Building Bazley's bound for ¹Σ⁺, ³Σ⁺ and ³Π in LiHeH₂⁵⁺ (line, R = 1.25 bohr)

Two electrons move in the continuum around fixed nuclei: Li, He, H(1) and H(2) lie on a line in that order, with spacing R, where R = 1.25. In atomic units Ĥ = h₁ + h₂ + 1/r₁₂, with h = −∇²/2 − 3/r_Li − 2/r_He − 1/r_H(1) − 1/r_H(2). Energies omit the nuclear repulsion, 1/1.25 + 2/1.25 + 6/1.25 + 2/2.5 + 3/2.5 + 3/3.75 = 10. The point group is C∞v, of whose rotations about the z axis only multiples of 45° are used to sort the states. In each of the sectors ¹Σ⁺ (totally symmetric), ³Σ⁺ and ³Π (transforming like x), the levels are E₀ ≤ E₁ ≤ …, with each multiplet counted once. Which configurations carry the lower bound on E₀?

Bounds are rounded outwards (lower ones down, upper ones up). Gaps and percentages come from the printed numbers.

The states of h below −1.16 are counted by the eigenvalues above 1 of its Birman–Schwinger kernel. Expanding that in 2024 Sturmians, with a bound on the rest, shows that eigenvalue number 30 is at most 0.98, so there are only 29: 11×σ + 5×π + 3×δ + φ. Gaussian orbitals |i⟩ approximate those, and 2×π + 4×σ more, marked °, allow for correlation. Bounds on their residuals prove h ≥ Σ eᵢ|i⟩⟨i| − 1.16(1 − P), where P projects on all 37. These are the main ones used below, with their radius about the centre of charge, their mean inverse distance from each kind of centre (which shows where they sit) and their e:

orbital | √⟨r²⟩ | ⟨1/r_Li⟩ | ⟨1/r_He⟩ | ⟨1/r_H(1)⟩ | ⟨1/r_H(2)⟩ | e
1σ | 1.26 | 2.79 | 0.98 | 0.44 | 0.28 | −6.889
2σ | 0.897 | 1.08 | 2.04 | 0.81 | 0.40 | −5.179
3σ | 1.71 | 0.52 | 0.82 | 1.36 | 0.83 | −3.417
1π | 1.52 | 0.82 | 0.82 | 0.51 | 0.32 | −3.193
4σ | 2.2 | 0.80 | 0.59 | 0.40 | 0.29 | −2.629
5σ | 2.3 | 0.63 | 0.69 | 0.64 | 0.72 | −2.390
2π | 2.0 | 0.60 | 0.61 | 0.60 | 0.42 | −2.345
6σ | 2.5 | 0.55 | 0.62 | 0.52 | 0.66 | −2.142
3π | 2.9 | 0.44 | 0.51 | 0.40 | 0.34 | −1.781
4π | 2.9 | 0.44 | 0.41 | 0.43 | 0.41 | −1.602
8σ | 3.7 | 0.42 | 0.36 | 0.30 | 0.23 | −1.462
9σ | 3.8 | 0.41 | 0.42 | 0.34 | 0.31 | −1.343
6π° | 2.1 | 0.63 | 1.15 | 0.55 | 0.34 | −1.026
13σ° | 2.5 | 1.08 | 0.89 | 0.48 | 0.34 | −0.507
15σ° | 2.6 | 1.50 | 1.21 | 0.56 | 0.48 | −0.182

Without repulsion a configuration has its bare energy, the sum of its e. A state with an electron outside P is only known to lie above −6.889 − 1.16 = −8.049, a ceiling on every bound from these orbitals. Bazley's projection restores part of the repulsion: by Cauchy–Schwarz, 1/r₁₂ is at least the operator that is (Q r₁₂ Q)⁻¹ on a set Q of configurations and 0 elsewhere, so that replacement lowers every level. A bound is set either by an eigenvalue of the matrix inside Q or by something left outside. Q starts from the lowest configuration. Each later step adds the lowest one outside if that holds the bound down, and otherwise the one that gains most at that step. The first few give a certificate: with their bare energies D on a diagonal and a rounded matrix M ≥ Q r₁₂ Q, completing squares in D + M⁻¹ − x leaves as many negative ones as there are eigenvalues below x. That is done with the exact M⁻¹ and shown rounded, without terms under 0.0005, and rounding M and x can leave it a little below the table's row for the same configurations. The conclusions use each table's last row, and not these short certificates.

¹Σ⁺ has 15·16/2 (σ⊗σ) + 7·8/2 (π⊗π) + 3·4/2 (δ⊗δ) + 1·2/2 (φ⊗φ) = 155 configurations. From above, 256 correlated Gaussians give −12.2639, which leaves 1.5141 to recover from bare (1σ)².

added to Q | its bare energy | bound set by | E₀ ≥ | recovered
(1σ)² | −6.889 − 6.889 = −13.778 | Q's matrix | −12.536 | 82.0%
1σ 4σ | −6.889 − 2.629 = −9.518 | Q's matrix | −12.512 | 83.6%
1σ 2σ | −6.889 − 5.179 = −12.068 | Q's matrix | −12.490 | 85.1%
(2σ)² | −5.179 − 5.179 = −10.358 | Q's matrix | −12.475 | 86.1%
1σ 13σ° | −6.889 − 0.507 = −7.396 | Q's matrix | −12.469 | 86.5%
1σ 8σ | −6.889 − 1.462 = −8.351 | Q's matrix | −12.461 | 87.0%
1σ 15σ° | −6.889 − 0.182 = −7.071 | Q's matrix | −12.451 | 87.6%
all 155 |  | Q's matrix | −12.360 | 93.7%

For the first three, with x = −12.492:

rows of M | rows of M⁻¹, to four decimals | diagonal of D + M⁻¹ − x
0.806  −0.182  −0.225 | 1.3376  0.1301  0.2419 | 0.0516
−0.182  1.839  0.017 | 0.1301  0.5565  0.0160 | 3.5305
−0.225  0.017  1.235 | 0.2419  0.0160  0.8536 | 1.2776

The quadratic form is about 3.531(v₂ + 0.037v₁ + 0.005v₃)² + 1.277(v₃ + 0.189v₁)² + 0.0012v₁². Outside Q nothing is below (2σ)² at −10.358, so E₀ ≥ −12.492, against the table's −12.490.

³Σ⁺ has 15·14/2 (σ⊗σ) + 7·6/2 (π⊗π) + 3·2/2 (δ⊗δ) = 129 configurations. From above, 256 correlated Gaussians give −11.3282, which leaves 0.7398 to recover from bare 1σ 2σ.

added to Q | its bare energy | bound set by | E₀ ≥ | recovered
1σ 2σ | −6.889 − 5.179 = −12.068 | Q's matrix | −11.400 | 90.3%
1σ 3σ | −6.889 − 3.417 = −10.306 | Q's matrix | −11.387 | 92.1%
2σ 5σ | −5.179 − 2.390 = −7.569 | Q's matrix | −11.382 | 92.7%
2σ 3σ | −5.179 − 3.417 = −8.596 | Q's matrix | −11.377 | 93.4%
2σ 13σ° | −5.179 − 0.507 = −5.686 | Q's matrix | −11.373 | 93.9%
1σ 6σ | −6.889 − 2.142 = −9.031 | Q's matrix | −11.369 | 94.5%
2σ 9σ | −5.179 − 1.343 = −6.522 | Q's matrix | −11.366 | 94.9%
all 129 |  | Q's matrix | −11.342 | 98.1%

For the first three, with x = −11.383:

rows of M | rows of M⁻¹, to four decimals | diagonal of D + M⁻¹ − x
1.498  −0.312  −0.160 | 0.6914  0.0879  0.0514 | 0.0064
−0.312  2.500  −0.081 | 0.0879  0.4116  0.0207 | 1.4886
−0.160  −0.081  2.289 | 0.0514  0.0207  0.4412 | 4.2552

The quadratic form is about 4.255(v₃ + 0.012v₁ + 0.005v₂)² + 1.489(v₂ + 0.059v₁)² + 0.0006v₁². Outside Q nothing is below 1σ 4σ at −9.518, so E₀ ≥ −11.383, against the table's −11.382.

³Π has 15·7 (σ⊗π) + 7·3 (π⊗δ) + 3·1 (δ⊗φ) = 129 configurations. From above, 256 correlated Gaussians give −9.3827, which leaves 0.6993 to recover from bare 1σ 1π.

added to Q | its bare energy | bound set by | E₀ ≥ | recovered
1σ 1π | −6.889 − 3.193 = −10.082 | Q's matrix | −9.451 | 90.2%
1σ 3π | −6.889 − 1.781 = −8.670 | Q's matrix | −9.443 | 91.4%
1π 4σ | −3.193 − 2.629 = −5.822 | Q's matrix | −9.438 | 92.1%
1σ 2π | −6.889 − 2.345 = −9.234 | Q's matrix | −9.433 | 92.8%
1σ 6π° | −6.889 − 1.026 = −7.915 | Q's matrix | −9.429 | 93.4%
2σ 2π | −5.179 − 2.345 = −7.524 | Q's matrix | −9.426 | 93.8%
1σ 4π | −6.889 − 1.602 = −8.491 | Q's matrix | −9.422 | 94.4%
all 129 |  | Q's matrix | −9.397 | 98.0%

For the first three, with x = −9.439:

rows of M | rows of M⁻¹, to four decimals | diagonal of D + M⁻¹ − x
1.584  −0.282  −0.193 | 0.6487  0.0638  0.0497 | 0.0057
−0.282  2.835  0.043 | 0.0638  0.3591  −0.0013 | 1.1281
−0.193  0.043  2.465 | 0.0497  −0.0013  0.4096 | 4.0266

The quadratic form is about 4.027(v₃ + 0.012v₁)² + 1.128(v₂ + 0.057v₁)² + 0.0015v₁². Outside Q nothing is below 1σ 2π at −9.234, so E₀ ≥ −9.439, against the table's −9.438.

Taking out of the full Q every configuration with an orbital of one symmetry lowers the bounds by:

orbitals | ¹Σ⁺ | ³Σ⁺ | ³Π
σ | 1.418 (to bare (1σ)²) | 0.726 (to bare 1σ 2σ) | 0.685 (to bare 1σ 1π)
π | 0.030 | 0.004 | 0.685 (to bare 1σ 1π)
δ | under 0.001 | under 0.001 | 0.003
φ | under 0.001 | unused | under 0.001

The full bounds took 52 s. In the vector that attains each (uncertified), the slack comes from the projected repulsion and from replacing h by e. Those two parts reach from the unrounded bound up to that vector's own true energy, and so need not add up to the gap to the Gaussians' upper bound. That gap is also given relative to the ionization energy (the ion's ground energy, from a separate trial function, less this level's upper bound: −6.887 + 12.263 = 5.376 for ¹Σ⁺, −6.887 + 11.328 = 4.441 for ³Σ⁺, −6.887 + 9.382 = 2.495 for ³Π).

sector | leading weights | true − projected repulsion | ⟨h₁ + h₂⟩ − bare | gap
¹Σ⁺ | (1σ)² 0.940, 1σ 2σ 0.049, (2σ)² 0.0034 | 1.3916 − 1.2860 = 0.1056 | 0.0074 | 0.0961 (1.8%)
³Σ⁺ | 1σ 2σ 0.992, 1σ 3σ 0.0056, 2σ 3σ 0.00041 | 0.7177 − 0.7078 = 0.0099 | 0.0045 | 0.0138 (0.31%)
³Π | 1σ 1π 0.963, 1σ 2π 0.026, 1σ 3π 0.0053 | 0.6544 − 0.6428 = 0.0116 | 0.0053 | 0.0143 (0.57%)